The three lowest [3,1]S° levels of four electrons on a many-valley donor of charge 6, by Lehmann's method

In an isotropic effective-mass model, four electrons with spin and valley labels are bound to a fixed charge Z = 6. In the continuum and in effective hartree, H = Σᵢ(pᵢ²/2 − 6/rᵢ) + Σᵢ<ⱼ 1/rᵢⱼ. The sector [3,1]S° has an orbital function of Young symmetry [3,1] (three electrons can share an orbital, but not four), L = 0 and odd parity, with multiplets at E₁ ≤ E₂ ≤ …. Enclose E₁, E₂ and E₃.

Bounds and ranges are rounded outwards (lower ends down, upper ends up), with c and η rounded up. Gaps and the last table's ranges come from the printed numbers.

For a large nuclear charge Z, first-order perturbation theory gives:
order as Z → ∞ | configuration | energy | at Z = 6
1 | 1s2p²3p | −(29/36)Z² + 0.9500Z | −23.30
2 | 1s2p²4p | −(25/32)Z² + 0.8348Z | −23.12
3 | 1s2p²5p | −(77/100)Z² + 0.7771Z | −23.06
4 | 1s2p²6p | −(55/72)Z² + 0.7446Z | −23.03

Lehmann's method needs a proved count of the [3,1]S° levels below some ρ. Bazley's inequality 1/r₁₂ ≥ P(P r₁₂ P)⁻¹P gives solvable Hamiltonians below H, where P projects on pairs from a set of hydrogenic and compact Slater-type orbitals. All omitted orbitals of each l are lowered to the first of them (marked ≥) and feel no repulsion, so the lowest state that uses one is infinitely degenerate, and caps every bound.
orbitals | states | cap (core + omitted orbitals) | E₁ ≥ | E₂ ≥ | E₃ ≥ | E₄ ≥
no repulsion | – | – | −29 | −28.125 | −27.72 | −27.5
1s, 2p–6p | 50 | [1,1]P° + ≥3d, ≥3d at −25.336 | −25.336 | −25.336 | −25.336 | −25.336
1s, 2p–10p, 3d + 5 compact | 4752 | [2,1]Pᵉ + ≥11p at −23.674 | −24.170 | −23.861 | −23.731 | −23.674
1s, 2p–10p, 3d + 9 compact | 10956 | [2,1]Pᵉ + ≥11p at −23.652 | −24.144 | −23.838 | −23.709 | −23.652
1s, 2p–10p, 3d + 14 compact | 23666 | [2,1]Pᵉ + ≥11p at −23.643 | −24.132 | −23.828 | −23.700 | −23.643
1s, 2p–10p, 3d + 25 compact | 101988 | [2,1]Pᵉ + ≥11p at −23.634 | −24.120 | −23.818 | −23.690 | −23.634

From above, 500 Gaussians exp(−Σ aᵢⱼ rᵢ·rⱼ) times u·(v × w), with u, v and w linear in the rᵢ, projected on [3,1]S°, give E₁ ≤ −24.1028, E₂ ≤ −23.7997 and E₃ ≤ −23.6728. E₁ and E₂ are at least 0.28 apart; E₂ and E₃ are at least 0.10 apart; E₃ and E₄ are at least 0.038 apart. So exactly three levels lie below ρ = −23.634.

If (H − x)(H − ρ)/(H + c) is negative on a j-dimensional trial space, with H + c > 0, at least j levels lie between x and ρ. For normalized Ritz vectors ψᵢ with values Uᵢ, the inverse is needed only on Rᵢ = (H − Uᵢ)ψᵢ, and only from above (Goerisch). Split H into kinetic and potential energy, T + V. In this sector H ≥ −24.12, so a dilation gives 0.88T + V ≥ −24.12/0.88. Hence H + c ≥ 0.12(T + 4) for c = 27.89 ≥ 0.12 × 4 + 24.12/0.88. Heat kernels then give a matrix η ≥ ⟨Rᵢ,(T + 4)⁻¹Rⱼ⟩. As (ρ + c)/0.12 ≤ 35.5, level i loses about 35.5ηᵢᵢ/(ρ − Uᵢ) while that is well below the spacings. Otherwise a higher vector's loss can drag down the levels beneath it. The proved bounds solve the whole 3×3 problem, in ball arithmetic.
25 Gaussians (5.9 s): U = −23.991, −23.662, −23.534. The last isn't below ρ, so this count gives no lower bound.
70 Gaussians (28 s):
  U₁ = −24.087, ‖R₁‖² = 76.8, η₁₁ = 0.0118, proved E₁ ≥ −27.22
  U₂ = −23.784, ‖R₂‖² = 78.0, η₂₂ = 0.0123, proved E₂ ≥ −25.49
  U₃ = −23.6563, ‖R₃‖² = 78.4, η₃₃ = 0.0141, proved E₃ ≥ −24.83
200 Gaussians (230 s):
  U₁ = −24.101, ‖R₁‖² = 24.7, η₁₁ = 0.00128, proved E₁ ≥ −24.651
  U₂ = −23.798, ‖R₂‖² = 32.4, η₂₂ = 0.00136, proved E₂ ≥ −24.197
  U₃ = −23.6713, ‖R₃‖² = 32.4, η₃₃ = 0.00133, proved E₃ ≥ −24.058
500 Gaussians (1500 s):
  U₁ = −24.1028, ‖R₁‖² = 10.3, η₁₁ = 1.64×10⁻⁴, proved E₁ ≥ −24.1153
  U₂ = −23.7997, ‖R₂‖² = 11.0, η₂₂ = 1.82×10⁻⁴, proved E₂ ≥ −23.8530
  U₃ = −23.6728, ‖R₃‖² = 11.1, η₃₃ = 1.96×10⁻⁴, proved E₃ ≥ −23.830

Lower bounds with 500 Gaussians, and gaps relative to binding energies of about 0.634, 0.331 and 0.204:
method | E₁ | E₂ | E₃
comparison Hamiltonian | −24.120 (2.7%) | −23.818 (5.5%) | −23.690 (8.4%)
Lehmann without the weight 1/(H + c) | −310 (45000%) | −90.0 (20000%) | −46.0 (11000%)
one vector, ρ = the next comparison level | −24.1222 (3.1%) | −23.8567 (17%) | −23.845 (84%)
one vector, ρ = the bound just proved for the level above | no bound | no bound | −23.845 (84%)
all three vectors together | −24.1153 (2.0%) | −23.8530 (16%) | −23.830 (77%)
For E₁, moving ρ from −23.818 to −23.634 by including the higher vectors narrows the gap by a factor of 1.6.

Only a core of unnatural parity couples with a free electron to S°. The [3,1]S° continuum starts at the lowest [2,1]Pᵉ level of three electrons, which a separate calculation puts in [−23.470, −23.469]. The best enclosures follow, with each binding energy also written as 4.5/ν². The last two columns are the trial states', and uncertified.
i | Eᵢ | Eᵢ − E₁ | binding | ν | ⟨Σrᵢ⟩ | repulsion
1 | [−24.1153, −24.1028] | 0 | [0.632, 0.647] | [2.637, 2.669] | 5.77 | 4.096
2 | [−23.818, −23.7997] | [0.284, 0.316] | [0.329, 0.349] | [3.59, 3.70] | 8.97 | 3.645
3 | [−23.690, −23.6728] | [0.412, 0.443] | [0.202, 0.221] | [4.51, 4.72] | 13.2 | 3.434